Confining the equilibrium size of ³B₃u in two electrons on four charges 3/4 (60° rhombus)

Two electrons move in the continuum around fixed point charges: X(1), X(2), X(3) and X(4) go round a rhombus of side R, whose angle at X(1) is 60°. In atomic units Ĥ = h₁ + h₂ + 1/r₁₂ + C/R, with h = −∇²/2 − (3/4)/r_X(1) − (3/4)/r_X(2) − (3/4)/r_X(3) − (3/4)/r_X(4). Here C/R is the centres' exact repulsion, so C is 5·(9/16)/1 + (9/16)/1.732 ≈ 3.137. The point group is D2h, with X(1) at (0.87, 0, 0)R, X(2) at (0, 0.50, 0)R, X(3) at (−0.87, 0, 0)R and X(4) at (0, −0.50, 0)R. E(R) is the lowest level in ³B₃u (transforming like x). Where is its minimum, with the shape held fixed?

Bounds are rounded outwards (lower ones down, upper ones up), C is rounded down in the bound for small R, and each chord's constant term comes from its rounded slope. Gaps and percentages come from the printed numbers, and the gaps are rounded up.

At each size, h is replaced by certified lower bounds on its levels, and 1/r₁₂ by the smaller (Q r₁₂ Q)⁻¹ on a set Q of orbital pairs. That is Bazley's lower bound on E, and it also gives a ρ below the next level. A normalized ψ of K correlated Gaussians gives the upper bound λ, with residual r = (Ĥ − λ)ψ. For a shift c that makes Ĥ + c positive, (Ĥ − E)(Ĥ − ρ)/(Ĥ + c) ≥ 0. This weighted form of Temple's inequality puts E within the gap μ(ρ + c)/(ρ − λ) of λ, for a certified μ ≥ ⟨r|(Ĥ + c)⁻¹|r⟩, rounded up far enough to cover the rounding of λ. An uncertified scan with a small basis locates the well and guides the choice of sizes. At R = 3.07, where ρ = −0.333 and c = 2.069:

K | λ | weighted gap
8 | −0.7062 | 0.00688·1.736/0.3732 ≤ 0.0321
16 | −0.70853 | 0.00153·1.736/0.37553 ≤ 0.00708
32 | −0.70904 | 0.000223·1.736/0.37604 ≤ 0.00103
64 | −0.709125 | 2.70×10⁻⁵·1.736/0.376125 ≤ 0.000125
128 | −0.7091343 | 2.86×10⁻⁶·1.736/0.3761343 ≤ 0.0000132
256 | −0.70913521 | 4.29×10⁻⁷·1.736/0.37613521 ≤ 0.00000198

The well's lowest upper bound is U = −0.70913521, at R = 3.07. Other sizes, each with its own c, can do with fewer Gaussians where they lie well above that:

R | Bazley | ρ | K | λ | weighted gap | best lower bound L | seconds
1.5 | −0.4405 | 0.016 | 8 | −0.4322 | 0.00821·3.225/0.4482 ≤ 0.0591 | −0.4405 | 13
2.5 | −0.6956 | −0.286 | 32 | −0.69318 | 0.000216·1.95/0.40718 ≤ 0.00104 | −0.69422 | 15
2.93 | −0.7119 | −0.324 | 128 | −0.7083868 | 2.66×10⁻⁶·1.796/0.3843868 ≤ 0.0000125 | −0.7083993 | 44
3.035 | −0.7125 | −0.330 | 256 | −0.70908627 | 3.87×10⁻⁷·1.747/0.37908627 ≤ 0.00000179 | −0.70908806 | 140
3.062 | −0.7126 | −0.332 | 256 | −0.70913153 | 3.81×10⁻⁷·1.754/0.37713153 ≤ 0.00000178 | −0.70913331 | 160
3.07 | −0.7131 | −0.333 | 256 | −0.70913521 | 4.29×10⁻⁷·1.736/0.37613521 ≤ 0.00000198 | −0.70913719 | 140
3.084 | −0.7125 | −0.333 | 256 | −0.70913129 | 3.97×10⁻⁷·1.74/0.37613129 ≤ 0.00000184 | −0.70913313 | 120
3.11 | −0.7128 | −0.334 | 256 | −0.70908989 | 3.94×10⁻⁷·1.748/0.37508989 ≤ 0.00000184 | −0.70909173 | 130
3.22 | −0.7117 | −0.347 | 128 | −0.7084640 | 2.83×10⁻⁶·1.709/0.3614640 ≤ 0.0000134 | −0.7084774 | 35
3.7 | −0.7032 | −0.425 | 64 | −0.699706 | 2.61×10⁻⁵·1.578/0.274706 ≤ 0.000150 | −0.699856 | 20
5.7 | −0.6426 | −0.548 | 8 | −0.6359 | 0.00762·1.492/0.0879 ≤ 0.1294 | −0.6426 | 12
12 | −0.5769 | −0.570 | 8 | −0.57601 | 0.000436·1.739/0.00601 ≤ 0.12616 | −0.5769 | 35
25 | −0.5689 | −0.566 | 8 | −0.56845 | 0.000373·1.879/0.00245 ≤ 0.28607 | −0.5689 | 17
55 | −0.5653 | −0.564 | 8 | −0.5614 | no bound | −0.5653 | 19

Scaling lengths by R turns R²Ĥ into a kinetic energy plus R times a fixed potential, so R²E is concave and lies above its chords. Between sizes a and b, R²(E − U) is therefore at least its own chord less |U|(R − a)(b − R). Give each size with L > U the reach w = R√((L − U)/|U|), rounded down. By Cauchy–Schwarz, E stays above U between two sizes whose reaches add up to more than the step between them:

R | L − U | w | w + next w, against the step
1.5 | 0.26863521 | 0.923 | 1.285 > 1
2.5 | 0.01491521 | 0.362 | 0.4563 > 0.43
2.93 | 0.00073591 | 0.0943 | 0.119 > 0.105
3.035 | 0.00004715 | 0.0247 | 0.02971 > 0.027
3.062 | 0.00000190 | 0.00501 | —
3.07 | −0.00000198 | no reach | —
3.084 | 0.00000208 | 0.00528 | 0.02958 > 0.026
3.11 | 0.00004348 | 0.0243 | 0.1223 > 0.11
3.22 | 0.00065781 | 0.098 | 0.521 > 0.48
3.7 | 0.00927921 | 0.423 | 2.163 > 2
5.7 | 0.06653521 | 1.74 | 6.92 > 6.3
12 | 0.13223521 | 5.18 | 16.28 > 13
25 | 0.14023521 | 11.1 | 35.8 > 30
55 | 0.14383521 | 24.7 | —

For small R, uniting the centres and dropping the electrons' repulsion (1s 2s, charge 3) gives E ≥ −5.625 + 3.1372/R, which is at least −0.40 up to R = 0.6. Its reach there is 0.396, and 1.319 > 0.9 joins it to R = 1.5. For large R, the lowest level of h is above −0.3223 at R = 55 and never falls on stretching (Lieb and Simon), so from there on E ≥ −0.6446 > U. Over all R, then, E is lowest between R = 3.062 and 3.084 (±0.36%). The chords there, rounded down to R²E ≥ 6.68009087 − 4.35297654R and 6.70555815 − 4.36127207R, keep E above −0.7091373 and −0.7091392, so that minimum is in [−0.7091392, −0.70913521]. The minimum is between 0.14663521 and 0.1466392 below separated centres with one 1s electron on a charge 3/4 and one 1s electron on another charge 3/4 (−9/32 − 9/32 = −0.5625), a depth known to ±0.0014%. Other ways of breaking up, or of changing shape, may lie lower. Bazley's bounds alone first exceed U at R = 2.5 and 3.7, going outwards.